Moments of a positive wave function for a sextic potential in three dimensions

(a) A particle in three dimensions has H = −∇² + V with V = 4r⁶ + 4r⁴ − 4r² (ħ²/2m = 1). E₀ is its lowest energy with angular momentum ℓ = 1. Enclose E₀ by the method of Handy and Bessis, with no trial state.
(b) As in (a), with ℓ = 3.

Bounds are rounded outwards (lower ones down, upper ones up). Gaps and percentages come from the rounded numbers as printed.

(a) Writing ψ = rYf(r), with Y a spherical harmonic, makes f a radial function in 5 dimensions, with ∇²f = f″ + 4f′/r and weight r⁴.

The lowest eigenfunction f is positive, so μₙ = (r²ⁿ e^(−r⁴/2 − r²/2), f) are moments of a positive measure; set μ₀ = 1. Moving H onto the test function gives Eμₙ = (H(r²ⁿ e^(−r⁴/2 − r²/2)), f), which fixes each next moment.

Eμ₀ = 5μ₀ + 9μ₁ gives μ₁ = (E − 5)/9. Now μ₁ ≥ 0, that is E ≥ 5.

Eμ₁ = −10μ₀ + 9μ₁ + 17μ₂ gives μ₂ = (E² − 14E + 135)/153. By Cauchy–Schwarz, μ₀μ₂ − μ₁² ≥ 0, that is −4E² + 22E + 395 ≥ 0. Its real zeros are near −7.56 and 13.061. It is negative for E ≥ 13.1, so E₀ < 13.1.

Eμ₂ = −28μ₁ + 13μ₂ + 25μ₃ gives μ₃ = (E³ − 27E² + 793E − 4135)/3825. By Cauchy–Schwarz, μ₁μ₃ − μ₂² ≥ 0, that is −4E⁴ + 78E³ + 2063E² − 21600E − 52075 ≥ 0. Its real zeros are near −19.5, −2.05, 10.8295 and 30.2. It is negative on [5, 10.82], so E₀ > 10.82.

So 10.82 ≤ E₀ ≤ 13.10, a gap of 18% of the height above the bottom of the well (12.4). Numerically (uncertified) E₀ ≈ 11.701. On the same scale the lower bounds 5.00 and 10.82 miss it by 54% and 7.1%, and the upper by 11%.

(b) Writing ψ = r³Yf(r), with Y a spherical harmonic, makes f a radial function in 9 dimensions, with ∇²f = f″ + 8f′/r and weight r⁸.

Eμ₀ = 9μ₀ + 17μ₁ gives μ₁ = (E − 9)/17. Now μ₁ ≥ 0, that is E ≥ 9.

Eμ₁ = −18μ₀ + 13μ₁ + 25μ₂ gives μ₂ = (E² − 22E + 423)/425. By Cauchy–Schwarz, μ₀μ₂ − μ₁² ≥ 0, that is −4E² + 38E + 2583 ≥ 0. Its real zeros are near −21.1 and 30.602. It is negative for E ≥ 30.7, so E₀ < 30.7.

Eμ₂ = −44μ₁ + 17μ₂ + 33μ₃ gives μ₃ = (E³ − 39E² + 1897E − 17091)/14025. By Cauchy–Schwarz, μ₁μ₃ − μ₂² ≥ 0, that is −4E⁴ + 126E³ + 6155E² − 119952E − 1029591 ≥ 0. Its real zeros are near −33.7, −6.68, 23.700 and 48.2. It is negative on [9, 23.6], so E₀ > 23.6.

So 23.6 ≤ E₀ ≤ 30.7, a gap of 25% of the height above the bottom of the well (28.1). Numerically (uncertified) E₀ ≈ 27.37. On the same scale the lower bounds 9.0 and 23.6 miss it by 65% and 13%, and the upper by 12%.